Is there a complete gap above band 2 of a tetragonal lattice with space group P4₂/mnm?

An atom in the infinite continuum has H = −∇² + V with

V = 2.5 (cos x cos z + cos y cos z) − 2.5 (sin 2x sin y + sin x sin 2y).

The coordinates are the phases bᵢ·r of the cell's reciprocal basis, so ∇² = ∂x² + ∂y² + 0.75∂z², with energies in units of ħ²b₁²/2m. Reciprocal vectors G = (h, j, l) have integer entries, and |G|² = h² + j² + 0.75l². Bound Δ = min E₃(k) − max E₂(k), over the whole Brillouin zone of the primitive cell.

Bounds are rounded outwards (lower ones down, upper ones up), and squared distances are rounded up. Percentages and bounds on Δ come from the printed numbers, unless marked “before rounding” or “by slope”.

Term by term V ≥ −(2.5×2 + 2.5×2) = −10, and subdividing the cell proves V ≥ v = −7.08. Treated as separate oscillators (uncertified), the wells give no gap above band 2, to the digits shown.

well at (in units of π) | per primitive cell | V | curvatures κ | quanta √(2κ) | lowest level
(1/4, 1/4, 1) | 4 | −7.07 | 2.65, 10.6, 10.6 | 2.30, 4.60, 4.60 | −1.32

Symmetry and time reversal leave 1/16 of the zone, a polyhedron with corners Γ = (0, 0, 0), Z = (0, 0, 1/2), X = (1/2, 0, 0), R = (1/2, 0, 1/2), M = (1/2, 1/2, 0) and A = (1/2, 1/2, 1/2), where |k|² ≤ 11/16. Plane waves up to a cutoff give upper bounds. On the rest H(k) ≥ d(G) = (|G| − |k|max)² − 7.08. If every d exceeds −1.6, subtracting Σ V|G⟩⟨G|V/(d + 1.6) over them (Schur) gives a lower matrix, whose levels below −1.6 are lower bounds at every k. Where a coarse search puts the edges, the two matrices give:

G² up to | waves | least d | E₂ at A | E₃ at (1/4, 1/4, 0)
3 | 29 | (√4 − 0.829)² − 7.08 ≈ −5.7 | ≤ −1.294, no lower bound | ≤ −0.349, no lower bound
5.75 | 81 | (√6.75 − 0.829)² − 7.08 ≈ −4.0 | ≤ −2.036, no lower bound | ≤ −1.374, no lower bound
9.75 | 147 | (√10 − 0.829)² − 7.08 ≈ −1.64 | ≤ −2.265, no lower bound | ≤ −1.539, no lower bound
14.75 | 277 | (√15.75 − 0.829)² − 7.08 ≈ 2.8 | [−2.475, −2.399] | [−1.752, −1.668]
20 | 455 | (√20.75 − 0.829)² − 7.08 ≈ 6.8 | [−2.441, −2.430] | [−1.704, −1.690]

With 455 waves, the symmetry points and corners show that Δ ≤ −1.695 + 2.433 = 0.738:

k | levels for V = 0 | lower bands, roughly | E₂ | E₃
Γ | 0, 3/4 (×2) | −2.46 | [−2.433, −2.426] | [−1.695, −1.682]
Z | 3/16 (×2), 19/16 (×8) | −2.44 | [−2.446, −2.440] | [−1.695, −1.681]
X | 1/4 (×2), 1 (×4) | −2.44 | [−2.444, −2.436] | [−1.706, −1.689]
R | 7/16 (×4) | −2.44 | [−2.444, −2.435] | [−1.706, −1.687]
M | 1/2 (×4) | −2.43 | [−2.441, −2.431] | [−1.714, −1.695]
A | 11/16 (×8) | −2.43 | [−2.441, −2.430] | [−1.714, −1.693]

In between, use that H(k) − |k|² is affine in k. Cut the domain into eight cells and freeze the two lowest states of each centre. Their top Ritz value is at least E₂ and convex in k, so the corners prove E₂ ≤ −2.295:

corners (worst 6 cells) | top Ritz value there
Γ, X, R, (1/4, 1/4, 1/4) | −2.295, −2.366, −2.320, −2.388
(1/4, 1/4, 1/4), X, R, A | −2.388, −2.322, −2.370, −2.300
Γ, Z, R, (1/4, 1/4, 1/4) | −2.310, −2.372, −2.305, −2.388
(1/4, 1/4, 1/4), X, M, A | −2.388, −2.307, −2.365, −2.316
Γ, X, (1/4, 1/4, 0), (1/4, 1/4, 1/4) | −2.343, −2.351, −2.410, −2.388
(1/4, 1/4, 0), X, M, (1/4, 1/4, 1/4) | −2.410, −2.352, −2.347, −2.387

For E₃, cut the domain afresh, and in each cell add to the lower matrix a large multiple of the projector on the centre's two lowest states. That has rank two, so the least eigenvalue μ is still at most E₃. For any point c, μ − |k − c|² is concave in k, so its least value at the corners bounds the whole cell. With rounded entries this gives E₃ ≥ −1.863:

corners (worst 6 cells) | μ there | c | squared distance to c | least difference
(1/4, 1/4, 1/4), X, R, A | −1.729, −1.730, −1.730, −1.770 | (0.5, 0.27, 0.27) | 0.064, 0.128, 0.113, 0.093 | −1.863
(1/4, 1/4, 1/4), X, M, A | −1.730, −1.759, −1.740, −1.740 | (0.5, 0.24, 0.24) | 0.063, 0.101, 0.111, 0.119 | −1.860
Γ, Z, R, (1/4, 1/4, 1/4) | −1.720, −1.719, −1.762, −1.729 | (0.27, 0, 0.27) | 0.128, 0.113, 0.093, 0.064 | −1.855
Γ, X, R, (1/4, 1/4, 1/4) | −1.750, −1.731, −1.732, −1.728 | (0.24, 0, 0.24) | 0.101, 0.111, 0.119, 0.063 | −1.851
(1/4, 1/4, 0), X, M, (1/4, 1/4, 1/4) | −1.711, −1.759, −1.771, −1.711 | (0.5, 0.26, 0) | 0.063, 0.068, 0.058, 0.110 | −1.829
(1/4, 1/4, 1/4), (1/4, 1/4, 1/2), R, A | −1.711, −1.711, −1.760, −1.771 | (0.5, 0.26, 0.5) | 0.110, 0.063, 0.068, 0.058 | −1.829

Conversely, E₂ ≥ −2.433 at Γ and E₃ ≤ −1.695 at M, so Δ ≤ 0.738. The slack is the distance to that, as a share of its size. Now bisect the worst cell repeatedly, each half keeping its parent's bound if that is better. Here the corner values and distances aren't rounded. For comparison, the last column uses only that √(E + 7.08) has slope at most 1 in k, with at least as many cells.

cells | max E₂ ≤ | min E₃ ≥ | Δ ≥ | slack | time | Δ ≥, by slope
3 + 3 | −2.210 | −1.980 | 0.230 | 69% | 0.4 s | −3.424
8 + 8 | −2.295 | −1.860 | 0.435 | 41% | 1.6 s | −2.480
40 + 40 | −2.379 | −1.773 | 0.606 | 18% | 6.2 s | −1.299
200 + 200 | −2.416 | −1.727 | 0.689 | 6.6% | 44 s | −0.320
200 + 800 | −2.416 | −1.716 | 0.700 | 5.1% | 150 s | 0.083

So 0.700 ≤ Δ ≤ 0.738, and the gap is complete. Before rounding, the cutoff's uncertainty in the two levels behind the upper bound makes up 67% of this interval. The cells that could still hold the edges are too spread out to locate them.

The same proof at other depths gives:

V scaled by | max E₂ | min E₃ | Δ
0.25 | [0.295, 0.297] | [0.414, 0.417] | [0.117, 0.122]
0.5 | [−0.482, −0.478] | [0.044, 0.052] | [0.522, 0.534]
0.75 | [−1.407, −1.399] | [−0.720, −0.710] | [0.679, 0.697]
1 | [−2.433, −2.416] | [−1.716, −1.695] | [0.700, 0.738]